Local energies for the spin-1 XXZ model on a bow tie

The bonds ⟨ij⟩ are 1–2, 1–3, 2–3, 3–4, 3–5, 4–5. H = Σ J [Δ SᵢᶻSⱼᶻ − SᵢˣSⱼˣ − SᵢʸSⱼʸ], in the sector whose total Sᶻ is N below its maximum. Enclose the lowest eigenvalue E₀ for
  N = 5; J = 4 on 1–2, 4–5 and 6 elsewhere; Δ = 1

Bounds are rounded outwards (lower ones down, upper ones up). Percentages come from the rounded numbers as printed.

Label each site by its number m of steps down from Sᶻ = 1, and write each coefficient as ψ times the root of the product of the binomial coefficients C(2, m). No off-diagonal element is positive, so by Perron–Frobenius some ground state is nonnegative and has every symmetry. Up to the site permutations (1 4 2 5) and (1 2), and flipping all spins, the amplitudes (with their weights) are ψ₁ on 22100 (4), ψ₂ on 22010 (16), ψ₃ on 21110 (64), ψ₄ on 21020 (32), ψ₅ on 21011 (64), ψ₆ on 20120 (8), ψ₇ on 20111 (32), ψ₈ on 11111 (32). The weight w counts the configurations that share an amplitude, times that product. H is symmetric for the squared norm Σ wψ², and ⟨H⟩ = Σ wψ(Hψ)/Σ wψ². On the amplitudes, H acts as
  (Hψ)₁ = 8ψ₁ − 24ψ₂
  (Hψ)₂ = −6ψ₁ − 6ψ₂ − 24ψ₃
  (Hψ)₃ = −6ψ₂ − 8ψ₃ − 6ψ₄ − 12ψ₅
  (Hψ)₄ = −12ψ₃ − 14ψ₄ − 8ψ₅ − 6ψ₆ − 12ψ₇
  (Hψ)₅ = −12ψ₃ − 4ψ₄ − 10ψ₅ − 6ψ₇ − 12ψ₈
  (Hψ)₆ = −24ψ₄ − 8ψ₆ − 16ψ₇
  (Hψ)₇ = −12ψ₄ − 12ψ₅ − 4ψ₆ − 4ψ₇ − 8ψ₈
  (Hψ)₈ = −24ψ₅ − 8ψ₇
The row sums are −16, −36, −32, −52, −44, −48, −40, −32, so E₀ ≥ −52 (Gershgorin).

For any positive ψ, the lowest level is a weighted average of the entry-by-entry ratios Hψ/ψ, as the overlap of ψ with that nonnegative ground state shows. So the least ratio is a lower bound (Barta), while ⟨H⟩ is an upper bound. ψ = (2, 3, 3, 5, 4, 6, 4, 3) gives Hψ = (−56, −102, −120, −222, −156, −232, −172, −128), with ratios of about −28, −34, −40, −44.4, −39, −38.67, −43, −42.67. The least gives E₀ ≥ −222/5 = −44.4, and ⟨H⟩ = (−448 − 4896 − 23040 − 35520 − 39936 − 11136 − 22016 − 12288)/(16 + 144 + 576 + 800 + 1024 + 288 + 512 + 288) = −1555/38 ≤ −40.9210.

ψ = (2, 4, 5, 10, 7, 11, 8, 6) gives Hψ = (−80, −156, −208, −418, −290, −456, −328, −232), with ratios of about −40, −39, −41.6, −41.8, −41.43, −41.45, −41, −38.67. The least gives E₀ ≥ −209/5 = −41.8, and ⟨H⟩ = (−640 − 9984 − 66560 − 133760 − 129920 − 40128 − 83968 − 44544)/(16 + 256 + 1600 + 3200 + 3136 + 968 + 2048 + 1152) ≤ −41.1687.

Hence −41.8 ≤ E₀ ≤ −41.1687, a gap of 2.0% of the trial energy's depth below the best unsymmetrized configuration (at −10). Numerically (uncertified) E₀ ≈ −41.1925, so the lower bound has 96% of the slack.